Four particles on a line with contact forces, of masses 1, 1, 1 and 3

In the 1D continuum (ħ = 1), four particles with masses 1, 1, 1 and 3 have
H = p₁²/2 + p₂²/2 + p₃²/2 + p₄²/6 − 2δ(x₁₂) − 4δ(x₁₄) − 4δ(x₂₄) − δ(x₃₄).
E is the bottom of the spectrum at zero total momentum, with no exchange symmetry imposed. Here xᵢⱼ = xᵢ − xⱼ.

Final and intermediate bounds are rounded outwards (lower ones down, upper ones up). Percentage gaps come from the printed bounds.

1. Pairs. If the momentum k is conjugate to a separation x, the lowest level of ak² − gδ(x) is −g²/(4a). A sum of such terms is at least the sum of their minima, and repulsions can be dropped. If each particle splits its kinetic energy equally among its attractive pairs, they get a = 1/2, 11/36, 11/36, 5/9, and E ≥ −(4/(1/2) + 2·16/(11/36) + 1/(5/9))/4 = −6299/220 ≥ −28.64.

2. Local energy. The kinks of ψ = exp(−(1/4)(4|x₁₂| + 12|x₁₄| + 12|x₂₄| + 3|x₃₄|)) cancel every δ. With the particles in a given order, ψ decays along each gap at a rate that sums the coefficients across it. Let Q = Σ (change of rate at a particle)²/(its mass). With rates in units of 1/4, Hψ/ψ = −(1/32)Q. Up to symmetry the orders are
1234: rates 16, 24, 27; Q = 16² + 8² + 3² + 27²/3 = 572
1243: rates 16, 24, 3; Q = 16² + 8² + 21²/3 + 3² = 476
1324: rates 16, 19, 27; Q = 16² + 3² + 8² + 27²/3 = 572
1342: rates 16, 19, 16; Q = 16² + 3² + 3²/3 + 16² = 524
1423: rates 16, 19, 3; Q = 16² + 3²/3 + 16² + 3² = 524
3124: rates 3, 19, 27; Q = 3² + 16² + 8² + 27²/3 = 572
By Barta's inequality a worst order, 1234, gives E ≥ −(1/32)·572 = −143/8 ≥ −17.88.

3. The same ψ as a trial state. An order's weight is its relative multiplicity (1 unless marked) over the product of its rates:
Σ weights = 1/10368 + 1/1152 + 1/8208 + 1/4864 + 1/912 + 1/1539 = 7/2304 ≤ 0.0030382,
Σ weights·Q = 572/10368 + 476/1152 + 572/8208 + 524/4864 + 524/912 + 572/1539 = 917/576 ≥ 1.5920,
so E ≤ −(1/32)·1.5920/0.0030382 ≤ −16.37.

Result: −17.88 ≤ E ≤ −16.37. Relative to the trial state's total binding, 16.37, the gaps are 75.0% (equal shares) and 9.2% (local energy). Orders equivalent to 1234 hold 3.2% of ψ², and those equivalent to 1423, with the largest weight, hold 36.1%.

The same argument bounds each pair of fragments. Their largest Q add up to one of these values, each shown for one split:
234 and 1: 12² + 3² + 15²/3 = 228
124 and 3: 16² + 8² + 24²/3 = 512
123 and 4: 4² + 4² = 32
34 and 12: 3² + 3²/3 + 4² + 4² = 44
24 and 13: 12² + 12²/3 = 192
So the break-up threshold is at least −(1/32)·512 = −16, and the cluster is bound by at least 0.37.

Second case. Four particles with masses 1, 1, 1 and 3 have
H = p₁²/2 + p₂²/2 + p₃²/2 + p₄²/6 − δ(x₁₂) − 3δ(x₁₃) − 2δ(x₁₄) − 3δ(x₂₃) − 2δ(x₂₄) − 2δ(x₃₄).

1. Pairs. If each particle splits its kinetic energy equally among its pairs, they get a = 1/3, 1/3, 2/9, 1/3, 2/9, 2/9, and E ≥ −(1/(1/3) + 2·9/(1/3) + 3·4/(2/9))/4 = −27.75.

2. Local energy. The kinks of ψ = exp(−(1/2)(|x₁₂| + 3|x₁₃| + 3|x₁₄| + 3|x₂₃| + 3|x₂₄| + 3|x₃₄|)) cancel every δ. With rates in units of 1/2, Hψ/ψ = −(1/8)Q. Up to symmetry the orders are
1234: rates 7, 12, 9; Q = 7² + 5² + 3² + 9²/3 = 110
1243: rates 7, 12, 9; Q = 7² + 5² + 3²/3 + 9² = 158
1324: rates 7, 10, 9; Q = 7² + 3² + 1² + 9²/3 = 86
1342: rates 7, 10, 7; Q = 7² + 3² + 3²/3 + 7² = 110
1423: rates 7, 10, 9; Q = 7² + 3²/3 + 1² + 9² = 134
3124: rates 9, 10, 9; Q = 9² + 1² + 1² + 9²/3 = 110
By Barta's inequality the worst order, 1243, gives E ≥ −(1/8)·158 = −19.75.

3. The same ψ as a trial state.
Σ weights = 1/756 + 1/756 + 1/630 + 1/490 + 1/630 + 1/810 = 361/39690 ≤ 0.0090955,
Σ weights·Q = 110/756 + 158/756 + 86/630 + 110/490 + 134/630 + 110/810 = 4223/3969 ≥ 1.0639,
so E ≤ −(1/8)·1.0639/0.0090955 ≤ −14.62.

Result: −19.75 ≤ E ≤ −14.62. Relative to the trial state's total binding, 14.62, the gaps are 89.8% (equal shares) and 35.1% (local energy). Orders equivalent to 1243 hold 14.5% of ψ², and those equivalent to 1342, with the largest weight, hold 22.4%.

The same argument bounds each pair of fragments. Their largest Q add up to one of these values, each shown for one split:
234 and 1: 6² + 6² = 72
124 and 3: 4² + 2² + 6²/3 = 32
123 and 4: 4² + 2² + 6² = 56
34 and 12: 3² + 3²/3 + 1² + 1² = 14
24 and 13: 3² + 3²/3 + 3² + 3² = 30
So the break-up threshold is at least −(1/8)·72 = −9, and the cluster is bound by at least 5.62.